Temple and Schur bounds for Cu₅ as a triangular bipyramid

All 5 sites are Cu²⁺ (s = 1/2). H = Σ J Sᵢ·Sⱼ over 9 bonds (model values, cm⁻¹):
J = 24 on 1–3
J = 20 on 1–2, 1–4, 2–3, 2–4
J = −12 on 1–5
J = −11 on 3–5
J = −10 on 2–5, 3–4
Bound E(S), the lowest energy of total spin S, and find the ground state's spin.

Bounds are rounded outwards (lower ones down, upper ones up), and the squared elements w and the terms of Schur's sum are rounded up. Errors and differences come from the printed numbers.

With S(…) summing spins, H is H₀ = −10 S₃·S₄ + 20 S₁·S(3,4) + 20 S(1,3,4)·S₂ − 11 S(1,2,3,4)·S₅ plus V = 4 S₁·S₃ − S₁·S₅ + S₂·S₅ + 11 S₄·S₅. If S(3,4), S(1,3,4) and S(1,2,3,4) have spins a, b and c, H₀ has Kambe's levels ε = −15 a(a+1) + 15.5 c(c+1) − 5.5 S(S+1) − 3.375. Piece by piece,
  S₅·S(2,4) ≥ −(1/2)×(1 + 1) = −1
  4 S₁·S₃ ≥ −4×(1/2)×(1/2 + 1) = −3
  −S₁·S₅ ≥ −(1/2)×(1/2) = −0.25
  10 S₄·S₅ ≥ −10×(1/2)×(1/2 + 1) = −7.5
Pairs in several pieces get their full J: 10 + 1 = 11 on 4–5. So V ≥ −1 − 3 − 0.25 − 7.5 = −11.75.

By Weyl, a sector's nth level is at least its nth ε − 11.75; ρ is this bound for n = 2. Its first Kambe state has ⟨H⟩ = η ≥ E, where each bond of V adds J × projection factors × the dot product of the groups it joins. V's squared elements w to other states follow from 6j symbols, and only nonzero ones are listed. Temple gives E ≥ η − Σw/(ρ − η) if η < ρ. The Schur complement gives E ≥ L if L < ρ and Σ w/(ε − 11.75 − L) ≤ η − L.

S = 1/2, 5 multiplets: (a, b, c) = (1, 1/2, 0) at ε = −37.5, (0, 1/2, 0) at −7.5, (1, 1/2, 1) at −6.5, (1, 3/2, 1) at −6.5, …
  η = −37.5 + 4×(1/2)×(−1) + 0 + 0 + 0 = −39.5, and ρ = −19.25.
  To (0, 1/2, 0) at −7.5: w = 4²×3/16 = 3
  To (1, 1/2, 1) at −6.5: w = (−1 + 3×1 − 2×11)²×1/48 < 8.3334
  To (1, 3/2, 1) at −6.5: w = (−2×1 − 11)²×1/24 < 7.0417
  To (0, 1/2, 1) at 23.5: w = 11²×1/16 = 7.5625
  Temple: E ≥ −39.5 − 25.9376/20.25 ≥ −40.781.
  Schur: L = −40.478 works, as 3/21.228 + 8.3334/22.228 + 7.0417/22.228 + 7.5625/52.228 ≤ 0.14133 + 0.37491 + 0.3168 + 0.1448 = 0.97784 ≤ 0.978.

S = 3/2, 4 multiplets: (a, b, c) = (1, 1/2, 1) at ε = −23, (1, 3/2, 1) at −23, (0, 1/2, 1) at 7, (1, 3/2, 2) at 39.
  η = −23 + 4×(1/2)×(−1) − 1×(−1/6)×(1/2) + 1×(1/2)×(1/2) + 11×(1/3)×(1/2) = −137/6, between −22.8334 and −22.8333. The lowest ε is degenerate, so Weyl's E ≥ −34.75 stands.

Diagonalization certifies −40.2786 ≤ E(1/2) ≤ −40.2785. Errors from that upper end, relative to η − E ≈ −39.5 + 40.2785 = 0.7785, with Schur and Ritz keeping the lowest Kambe states exactly:
  Weyl: ≥ −49.25 (1152%)
  Temple: ≥ −40.781 (65%)
  1 state: ≥ −40.478 (26%), ≤ −39.5 (100%)
  2 states: ≥ −40.417 (18%), ≤ −39.593 (88%)
  4 states: ≥ −40.320 (5.3%), ≤ −40.098 (23%)

For other spins Weyl gives E(5/2) ≥ −0.25 from (1, 3/2, 2). So S = 1/2 is lowest, by between −34.75 + 40.2785 = 5.5285 and −22.8333 + 40.2786 = 17.4453 cm⁻¹.